Casimir inequalities for the spin-(½, ½, 1) Heisenberg ladder with decorated rungs

Each cell n ∈ ℤ has spins aₙ, bₙ and cₙ of lengths ½, ½ and 1 (ħ = 1), and

H = Σₙ [4 (aₙ·aₙ₊₁ + cₙ·cₙ₊₁) + 3 (aₙ·bₙ + bₙ·cₙ)].

Bound the ground-state energy per cell, e, in exact rationals by adding angular momenta.

Bounds and percentage ranges are rounded outwards (lower ends down, upper ends up), but a fraction's decimal after ≈ is rounded to the nearest. The gap and percentages come from the printed bounds.

Averaged over n, let x = ⟨aₙ·aₙ₊₁⟩, y = ⟨cₙ·cₙ₊₁⟩, z = ⟨aₙ·bₙ⟩ and u = ⟨bₙ·cₙ⟩, so that e = 4x + 4y + 3z + 3u. A block here is two groups of spins, with one coupling inside each and one between them. The pairs in a group of total length A add up to [A(A + 1) − Σs(s + 1)]/2, and groups of lengths A ≥ B have a scalar product in [−B(A + 1), AB]. A block's lowest level is a linear inequality on the means, and a linear program combines these.

Single bonds give x ≥ −3/4, y ≥ −2, z ≥ −3/4 and u ≥ −1, so e ≥ −3 − 8 − 9/4 − 3 = −65/4 = −16.25.

Blocks of three spins:
- a₂·(a₁ + a₃) ≥ −½×(1 + 1), so x ≥ −1/2 (the last optimum had −3/4).
- c₂·(c₁ + c₃) ≥ −1×(2 + 1), so y ≥ −3/2 (was −2).
- b₁·(a₁ + c₁) ≥ −½×(3/2 + 1), so z + u ≥ −5/4 (was −7/4).
Then e = 4x + 4y + 3(z + u) ≥ −2 − 6 − 15/4 = −47/4 = −11.75. An optimal point is x = −1/2, y = −3/2, z = −1/2, u = −3/4.

Blocks of four spins:
- a₂·(a₁ + b₂ + a₃) ≥ −½×(3/2 + 1), so 2x + z ≥ −5/4 (was −3/2).
- c₂·(c₁ + b₂ + c₃) ≥ −1×(5/2 + 1), so 2y + u ≥ −7/2 (was −15/4).
Then e = 2(2x + z) + 2(2y + u) + (z + u) ≥ −5/2 − 7 − 5/4 = −43/4 = −10.75. An optimal point is x = −1/4, y = −3/2, z = −3/4, u = −1/2. Such blocks of five or six gain nothing in x, y, z and u alone.

All two-group blocks of up to six among seven consecutive spins (ordered a₁, b₁, c₁, a₂, …), with 15 unknowns, stay at −43/4.

From above, take products of blocks in which two groups at full length are coupled to their least total spin. The projection theorem gives the moments, and a bond between blocks has their product. Periods of 1, 2 and 3 cells were searched.
- Single spins, repeated every two cells: point a₁, c₁, b₂ up and b₁, a₂, c₂ down. Then x = −1/4, y = −1, z = −1/4 and u = −1/2, so e ≤ −29/4 = −7.25.
- Pairs: nothing lower was found.
- Up to five spins, repeated every two cells: couple a₁ with a₂ to a singlet, so that ⟨a₁·a₂⟩ = −3/4; couple b₁ + c₂ (spin 3/2) with c₁ + b₂ (spin 3/2) to a singlet, so that, for example, ⟨b₁·b₂⟩ = −5/12, ⟨c₁·c₂⟩ = −5/3 and ⟨b₁·c₁⟩ = −5/6. Then x = (−3/4 + 0)/2 = −3/8, y = (−5/3 + 0)/2 = −5/6, z = 0 and u = −5/6, so e ≤ −22/3 ≈ −7.3333.

Numerically, locally translation-invariant density matrices on 9 spins certify e ≥ −10.226 (0.7 s for the best cluster tried), and a matrix-product state of bond dimension 32 certifies e ≤ −9.740 (2 s). The gap between the rational bounds −43/4 and −22/3 is 3.42, about 35% of |e| ≈ 9.740. By the numerical bounds, the rational lower bound's own error is 15 to 30% of that gap.

The matrix-product state has x = −0.372, y = −1.274, z = −0.375 and u = −0.677 (uncertified). Its excess over −43/4, which includes its own error, is the sum of each inequality's slack times its multiplier:

inequality | slack | multiplier | product
2x + z ≥ −5/4 | 0.131 | 2 | 0.262
2y + u ≥ −7/2 | 0.275 | 2 | 0.550
z + u ≥ −5/4 | 0.198 | 1 | 0.198

These products, from the rounded means, add up to 1.010.

With coupling J on the z and u bonds, e = 4x + 4y + Jz + Ju. The inequalities above give:

J | optimal x, y, z, u | e ≥
0 to 2 | −1/2, −3/2, −1/4, −1/2 | −8 − (3/4)J
2 to 16 | −1/4, −3/2, −3/4, −1/2 | −7 − (5/4)J